Barta bounds for the 4dσ level of CB¹⁰⁺ at R = 0.8

An electron in ℝ³ has H = −½Δ − 6/r_A − 5/r_B in atomic units, with A and B fixed 0.8 apart. With ξ = (r_A+r_B)/0.8 and η = (r_B−r_A)/0.8, 4dσ is f(ξ)g(η), where f has one node and g has 2 nodes. We enclose its energy E without any integral.

Bounds are rounded outwards (lower ones down, upper ones up). Gaps come from the printed bounds.

For E = −(25/8)p², 2r_Ar_B(H−E) acts on fg as the sum of
X = −(ξ²−1)∂² − 2ξ∂ + p²(ξ²−1) − 8.8ξ and Y = −(1−η²)∂² + 2η∂ + p²(1−η²) − 0.8η.
X's second eigenvalue α and Y's third β grow with p and cancel at 4dσ, so α + β ≥ 0 at some p proves E ≥ −(25/8)p². Barta's inequality, applied between the nodes, keeps them within the ranges of Xf/f and Yg/g for trial functions with the right numbers of nodes. These ratios have poles unless Xf and Yg vanish at the nodes.

From below, take p = 1.216, t = (ξ−1)/(ξ+1) in [0,1), and f = (ξ+1)^(2.619) e^(−1.216ξ)h(t). Then Xf/f has the term (2.432×3.619 − 8.8)ξ ≥ 0.001408, and the rest is −8.9884 − 6.8592t − [t(1−t)²h″ + (1 − 1.626t − 4.238t²)h′]/h. Put h = (t−0.3579)exp(∫v dt) with v ≈ 0.4229, which makes Xf vanish at 0.3579. That makes the rest
−6.6172 − 0.7235t + 1.3041t² − 0.1788t³,
whose turning and end values are −6.6172 at t = 0, −6.7218 at 0.30 and −6.2155 at 1. Adding the ξ term's 0.001408, α ≥ −6.721.
Put g = (η+0.561)(η−0.642)exp(∫v dη) with v = ℓ + (η+0.561)(η−0.642)(−0.007), where ℓ ≈ 0.1284 + 0.2064η has the least degree that makes Yg vanish at −0.561 and 0.642. Then Yg/g = 1.4787 − 0.8η − 1.4787η² − (1−η²)(0.2241 + 0.0402η + 0.0410η² − 0.0029η³ + (5×10⁻⁵)η⁴) + 2η(0.1309 + 0.2069η − 0.007η²) − (−5.4942 − 0.5750η − 0.8267η² + 0.028η³), the last bracket coming from differentiating the factor (η+0.561)(η−0.642). That is
6.7487 − 0.0034η − 0.0550η² + 0.0011η³ + 0.0409η⁴ − 0.0029η⁵ + (5×10⁻⁵)η⁶,
whose turning and end values are 6.7399 at η = −1, 6.7334 at −0.79, 6.7488 at −0.03, 6.7269 at 0.86 and 6.7295 at 1. So β ≥ 6.726, α + β ≥ 0.005, and E ≥ −(25/8)(1.216)² ≥ −4.621. Here and below, coefficients are shown rounded, but each step and value uses the exact ones.

From above, take p = 1.195, and f = (ξ+1)^(2.68) e^(−1.195ξ)h(t). Then Xf/f has the term (2.39×3.68 − 8.8)ξ ≤ −0.0048, and the rest is −9.085 − 7.182t − [t(1−t)²h″ + (1 − 1.42t − 4.36t²)h′]/h. Put h = (t−0.369)exp(∫v dt) with v ≈ 0.400, which makes Xf vanish at 0.369. That makes the rest
−6.776 − 1.108t + 1.265t² − 0.160t³,
whose turning and end values are −6.776 at t = 0, −7.034 at 0.48 and −6.779 at 1. Adding the ξ term's −0.0048, α ≤ −6.78.
Put g = (η+0.56)(η−0.64)exp(∫v dη) with v = ℓ + (η+0.56)(η−0.64)(−0.01), where ℓ ≈ 0.126 + 0.194η has the least degree that makes Yg vanish at −0.56 and 0.64. Then Yg/g = 1.428 − 0.8η − 1.428η² − (1−η²)(0.212 + 0.031η + 0.035η² − 0.004η³ + 0.0001η⁴) + 2η(0.130 + 0.195η − 0.01η²) − (−5.522 − 0.576η − 0.779η² + 0.04η³)
= 6.738 + 0.005η − 0.082η² − 0.025η³ + 0.035η⁴ − 0.004η⁵ + 0.0001η⁶,
whose turning and end values are 6.715 at η = −1, 6.710 at −0.83, 6.738 at 0.03 and 6.668 at 1. So β ≤ 6.74, α + β ≤ −0.04, and E ≤ −(25/8)(1.195)² ≤ −4.46.

At p = 1.216, α's floor −6.721 becomes −7.10 with the node 0.3579 at 0.3479 and −6.86 with the node 0.3579 at 0.3679. At p = 1.216, β's floor 6.726 becomes 6.13 with the node −0.561 at −0.611, 5.80 with the node −0.561 at −0.511, 5.45 with the node 0.642 at 0.592, 5.93 with the node 0.642 at 0.692 and 6.715 without the coefficient −0.007. Without (ξ+1)^(2.619), Xf/f would fall like −6.368ξ and give no bound.

Tuning p, the nodes and the polynomials in the two exponents, of the listed degrees in t and η, gives these bounds on E. It starts from a fit to the finite-difference results below. The slack is how far the floors lie under α and β at the true p.
degrees | lower | upper | gap/(−E) | slack under α, β | time
1, 2 | −4.62 | −4.49 | 2.8% | 0.07, 0.01 | 0.1 s
1, 3 | −4.62 | −4.50 | 2.6% | 0.07, 0.007 | 90 ms
2, 4 | −4.5833 | −4.5736 | 0.21% | 0.01, 0.0002 | 80 ms
2, 5 | −4.5832 | −4.5737 | 0.21% | 0.01, 7×10⁻⁵ | 90 ms
3, 6 | −4.57697 | −4.57615 | 0.018% | 0.0003, 3×10⁻⁶ | 80 ms
4, 8 | −4.576854 | −4.576809 | 0.00098% | 6×10⁻⁵, <10⁻⁶ | 90 ms
5, 10 | −4.5768252 | −4.5768213 | 8.5×10⁻⁵% | 2×10⁻⁶, <10⁻⁶ | 0.1 s

Finite differences, uncertified, give E ≈ −4.57682 and α = −β ≈ −6.731, with f vanishing at t ≈ 0.361 and g vanishing at η ≈ −0.561 and 0.642.